Bounds on the pair-binding energy of a seven-site cluster with 13 bonds in the attractive Hubbard model

The seven sites have one orbital each, and the 13 bonds are 1–2–3–4–5–6, 1–4, 1–5, 1–6, 1–7, 2–4, 2–5, 3–5 and 4–7. The Hamiltonian is H = −t Σ hᵢⱼ + U Σ nᵢ↑nᵢ↓, where hᵢⱼ = Σσ (c†ᵢσ cⱼσ + h.c.) hops along a bond. Here t = 1 and U = −3, so energies are in units of t.

E(N) is the lowest energy of this finite lattice model with N electrons and any spin. We bound Δ = E(6) + E(4) − 2E(5).

Bounds are rounded outwards (lower ones down, upper ones up). Differences and percentages come from the printed numbers.

The one-electron levels are −4.0561, −0.8563, −0.6180, 0.6734, 1.3795, 1.6180 and 1.8595, so five free electrons leave an open shell, with one in the orbital at −0.6180. Site by site, the frontier orbital is (0, 0, 0, 0.37, −0.37, −0.60, 0.60) at −0.6180.

energy | N = 4 | N = 5 | N = 6 | second difference
free electrons | −9.8248 | −10.4428 | −11.0608 | 0.0000
least interaction energy | −6 | −6 | −9 | −3
best determinant found (upper bounds) | −12.102 | −13.278 | −15.624 | −1.170
Lanczos vector (upper bounds) | −12.559 | −13.696 | −16.115 | −1.282

The Lanczos vectors have spins 0, 1/2 and 0. To prove Δ < 0, a lower bound on E(5) must exceed the mean of its neighbours' upper bounds, −14.337. For each N we minimize ⟨H⟩ over moments for which ⟨A†B⟩ is a positive semidefinite matrix and ⟨A†(Σnᵢ − N)⟩ = 0, averaging over the symmetry (4↔5, 6↔7), and verify the dual solution in interval arithmetic. For N = 5 every multiplet has a member with total Sᶻ = ½, so that is fixed too. At odd N, operators that lead to an impossible sector are set to annihilate the state. Rung 0 draws A and B from 1, cᵢσ, nᵢ, nᵢ↑nᵢ↓, cᵢ↑cᵢ↓ and the spins Sᵢ, and each later rung adds a family, all together with adjoints, spin-rotated images and i ↔ j.

rung | added | most moments | seconds | E(4) ≥ | E(5) ≥ | E(6) ≥ | Δ ≥ | Δ ≤
0 | – | 178 | 0.1 | −15.825 | −16.443 | −20.061 | −8.494 | 4.212
1 | nᵢ↓cᵢ↑ on the 7 sites | 252 | 0.2 | −13.054 | −14.370 | −16.489 | −2.151 | 0.066
2 | c†ⱼ↓cᵢ↑cᵢ↓ on the 13 bonds | 766 | 0.8 | −12.968 | −14.151 | −16.425 | −2.001 | −0.372
3 | nᵢcⱼ↑ on the 13 bonds | 1436 | 3.4 | −12.669 | −13.908 | −16.211 | −1.488 | −0.858
4 | c†ᵢσ cⱼσ′ and cᵢσ cⱼσ′ on the 13 bonds | 1900 | 6.5 | −12.640 | −13.866 | −16.196 | −1.444 | −0.942
5 | c†ₖ↓cᵢ↑cᵢ↓ on the 8 pairs i, k two bonds apart | 2453 | 12 | −12.619 | −13.811 | −16.159 | −1.386 | −1.052
6 | nᵢcₖ↑ on the 8 pairs i, k two bonds apart | 2684 | 17 | −12.592 | −13.778 | −16.146 | −1.346 | −1.118
7 | Sᶻᵢcⱼ↑ + S⁻ᵢcⱼ↓ on the 13 bonds | 4037 | 62 | −12.576 | −13.751 | −16.135 | −1.319 | −1.172

Rung 2 is the first to prove Δ < 0, so no chemical potential makes N = 5 the ground state. Moving one electron between two separate copies that hold 5 each lowers their total energy by 1.172 to 1.319. The last brackets on the three energies are 0.017, 0.055 and 0.020 wide, which makes that on Δ 0.147 wide, or 11% of the trial states' |Δ|.

Rung 6 gives these bounds when it is told less about the sector. With only the mean number fixed, it admits an equal mixture of 4 and 6 electrons, so no list of operators could prove Δ < 0.

rung 6 with | E(4) ≥ | E(5) ≥ | E(6) ≥ | Δ ≥ | Δ ≤
no condition on Sᶻ | −12.592 | −14.356 | −16.146 | −1.346 | 0.038
only ⟨Σnᵢ⟩ = N | −12.594 | −14.398 | −16.146 | −1.348 | 0.122

These are some of the last rung's uncertified moments, with the symmetry-averaged trial states' in brackets.

moment | N = 4 | N = 5 | N = 6
⟨n₁⟩ | 0.670 (0.672) | 0.743 (0.788) | 0.626 (0.614)
⟨n₂⟩ | 0.455 (0.455) | 0.464 (0.477) | 0.530 (0.532)
⟨n₃⟩ | 0.703 (0.708) | 0.845 (0.959) | 0.800 (0.792)
⟨n₄⟩ | 0.480 (0.477) | 0.585 (0.548) | 0.589 (0.582)
⟨n₆⟩ | 0.606 (0.605) | 0.889 (0.840) | 1.433 (1.449)
Σ⟨nᵢ↑nᵢ↓⟩ | 1.159 (1.150) | 1.355 (1.303) | 1.993 (1.979)

Around other electron numbers, rung 5 gives:

N | E(N) ≥ | E(N) ≤ | Δ ≥ | trial Δ | Δ ≤
2 | −8.808 | −8.807 | – | – | –
3 | −10.098 | −10.094 | −1.239 | −1.178 | −1.170
4 | −12.619 | −12.559 | 1.209 | 1.328 | 1.448
5 | −13.811 | −13.696 | −1.386 | −1.282 | −1.052
6 | −16.159 | −16.115 | 1.784 | 1.981 | 2.069
7 | −16.635 | −16.553 | −1.182 | −1.072 | −0.908
8 | −18.129 | −18.063 | 1.375 | 1.557 | 1.689
9 | −18.116 | −18.016 | – | – | –